Five protons and seven neutrons in the 0f7/2 shell with an attraction in J = 3 pairs alone: bounds on the lowest T = 1 level

Five protons and seven neutrons occupy one j = 7/2 orbit, a finite basis of 16 states. In MeV,
H = −n₃,
where n_J counts the pairs of angular momentum J = 0, …, 7 (isospin 1 for even J, 0 for odd). The lowest level thus has as many J = 3 pairs as its quantum numbers permit. Bound E, the lowest of the 34 levels with isospin T = 1 and any total spin I.

Bounds are rounded outwards (lower ones down, upper ones up). Gaps and percentages come from the printed numbers.

⟨H⟩ depends only on the mean n_J ≥ 0, so minimizing it under any conditions that every state obeys bounds E from below. There are 12·11/2 = 66 pairs, so E ≥ 66·(−1) = −66. Written as a sum over pairs, T² fixes Y = n₀ + n₂ + n₄ + n₆ at T(T + 1)/2 + 3·12·10/8 = 46. These sum rules give −20.00, at n₀ = 46 and n₃ = 20.

The square of the rank-k multipole operator (k = 1, …, 7) can't be negative. Recoupled into pairs, it is G_k = 12 + 2 Σ R_k(J) n_J ≥ 0, with R_k(J) = −8(−1)^J{7/2 7/2 J; 7/2 7/2 k} (a 6j symbol). The isovector one (k ≥ 1) is G′_k = 36 + 2 (Σ_(J even) − 3 Σ_(J odd)) R_k(J) n_J ≥ 0. The four holes form pairs too. In a channel of w = 2J + 1 (singlet) or 3(2J + 1) (triplet) states, reordering the operators counts h_J = n_J + w(1 − 2·12/16) ≥ 0 of them, so n₀ ≥ 3/2, n₁ ≥ 3/2, n₂ ≥ 15/2, n₃ ≥ 7/2, n₄ ≥ 27/2, n₅ ≥ 11/2, n₆ ≥ 39/2 and n₇ ≥ 15/2. The SO(5) quasi-spin Casimir gives n₀ = [(12 − v)(10 − v)/4 + t(t + 1) − 2]/8 at seniority v and reduced isospin t. State counting allows (v, t) = (2, 1), (2, 0) and (4, 1), with n₀ = 5/2, 9/4 and 3/2, so n₀ ≤ 5/2.

Of these 23 inequalities the minimum violates 14. Each step imposes the violated one that raises the bound most. Only the closest runners-up are named, and bounds come from the unrounded minima.
1. Imposing n₇ ≥ 15/2 gives E ≥ −12.50, at n₀ = 46, n₃ = 25/2 and n₇ = 15/2. In its place, n₅ ≥ 11/2 would give −14.50, n₁ ≥ 3/2 would give −18.50 and n₂ ≥ 15/2 would give no gain.
2. Imposing n₅ ≥ 11/2 gives E ≥ −7.00, at n₀ = 46, n₃ = 7, n₅ = 11/2 and n₇ = 15/2. In its place, n₁ ≥ 3/2 would give −11.00, n₂ ≥ 15/2 would give no gain and n₄ ≥ 27/2 would give no gain.
3. Imposing n₁ ≥ 3/2 gives E ≥ −5.50, at n₀ = 46, n₁ = 3/2, n₃ = 11/2, n₅ = 11/2 and n₇ = 15/2. In its place, n₂ ≥ 15/2 would give no gain.
4. Imposing n₂ ≥ 15/2 gains nothing, but moves the minimum to n₀ = 77/2, n₁ = 3/2, n₂ = 15/2, n₃ = 11/2, n₅ = 11/2 and n₇ = 15/2.
5. Imposing n₄ ≥ 27/2 gains nothing, but moves the minimum to n₀ = 25, n₁ = 3/2, n₂ = 15/2, n₃ = 11/2, n₄ = 27/2, n₅ = 11/2 and n₇ = 15/2.
6. Imposing n₆ ≥ 39/2 gains nothing, but moves the minimum to n₀ = 11/2, n₁ = 3/2, n₂ = 15/2, n₃ = 11/2, n₄ = 27/2, n₅ = 11/2, n₆ = 39/2 and n₇ = 15/2.
7. G₁ = 12 − (126 n₀ + 118 n₁ + 102 n₂ + 78 n₃ + 46 n₄ + 6 n₅ − 42 n₆ − 98 n₇)/63 is −6.48 there. Imposing G₁ ≥ 0 gains nothing, but moves the minimum to n₀ = 43/14, n₁ = 3/2, n₂ = 15/2, n₃ = 11/2, n₄ = 27/2, n₅ = 11/2, n₆ = 307/14 and n₇ = 15/2.
8. G₃ = 12 − (462 n₀ + 286 n₁ + 22 n₂ − 186 n₃ − 202 n₄ + 6 n₅ + 238 n₆ − 98 n₇)/231 is −8/231 there. Imposing G₃ ≥ 0 gains nothing, but moves the minimum to n₀ ≈ 3.05, n₁ = 3/2, n₂ ≈ 7.52, n₃ = 11/2, n₄ = 27/2, n₅ = 11/2, n₆ ≈ 21.93 and n₇ = 15/2.
9. Imposing n₀ ≤ 5/2 gains nothing, but moves the minimum to n₀ = 5/2, n₁ = 3/2, n₂ = 49/6, n₃ = 11/2, n₄ = 27/2, n₅ = 11/2, n₆ = 131/6 and n₇ = 15/2.
Now all 23 hold, and n₂ ≥ 15/2, n₆ ≥ 39/2 and G₃ are no longer tight. The linear program's multipliers give a certificate, in which no term after the first is negative in this sector. Using Σ n_J = 66,
H = −5.5 + h₇ + h₅ + h₁ + (Y − 46) ≥ −5.5.
Leaving out one group at a time, the linear program falls to −7.20 without the hole pairs, and can spare seniority, the G′_k, the even-rank G_k or the odd-rank G_k.

Trial states in this sector bound E from above. The best T = 1 vector in 42 determinants (20 ms), with n_J ≈ 1.81, 1.66, 7.80, 5.14, 14.75, 5.58, 21.65, 7.62, gives E ≤ −5.13. The best vector's excess of 0.37 MeV over −5.50 comes from the certificate's terms (multiplier times value in the unrounded state), led by 1·0.161 for h₁ (44%), 1·0.118 for h₇ (32%) and 1·0.0840 for h₅ (23%). The other 1% is rounding.

For O of the form a†a†a† (T1) or a†a†a (T2), the three-body terms of O†O + OO† ≥ 0 cancel, which leaves 37 matrix conditions on the n_J, of size ≤ 8. Another minimum of the linear program violates eight, above all T2 at rank 1/2 and isospin 1/2. That one implies −74 n₀ − 12 n₁ − 15 n₂ + 19 n₃ + 119 n₄ + 34 n₅ − 84 n₆ + 30 n₇ ≥ 0, where step 9 has −37, and this cut alone gains nothing. With all 37, a minimum (uncertified) has n_J ≈ 1.79, 1.50, 7.92, 5.50, 14.97, 5.50, 21.32, 7.50.
conditions | E ≥ | gap | time
sum rules | −20.00 | 1199% | <1 ms
linear program | −5.50 | 30% | 3 ms
+ T1 | −5.50 | 30% | 20 ms
+ T2 | −5.50 | 30% | 60 ms
Gaps to the upper bound are shares of the 1.24 MeV of binding below −3.89, the mean energy of all T = 1 states. So −5.50 ≤ E ≤ −5.13 MeV.

At fixed I, Σ J(J + 1) n_J is fixed too, and each spin gets its own two lower bounds and upper bound. Here are eight of them.
I | levels | linear program | + T1, T2 | E ≤
1 | 3 | −5.50 | −5.50 | −5.09
2 | 3 | −5.50 | −5.50 | −4.64
3 | 5 | −5.50 | −5.50 | −4.92
4 | 4 | −5.50 | −5.50 | −5.13
5 | 5 | −5.50 | −5.42 | −4.75
6 | 4 | −5.50 | −5.28 | −4.57
7 | 4 | −5.50 | −5.08 | −4.49
8 | 2 | −5.27 | −4.79 | −3.96
The lowest T = 1 level lies at or below −5.13. Run on all 11 possible spins, listed or not, the linear program leaves I ≤ 8 for it, the least bound among the rest being −4.96 at I = 9. Adding T1 and T2 leaves I ≤ 6, the least bound among the rest being −5.08 at I = 7.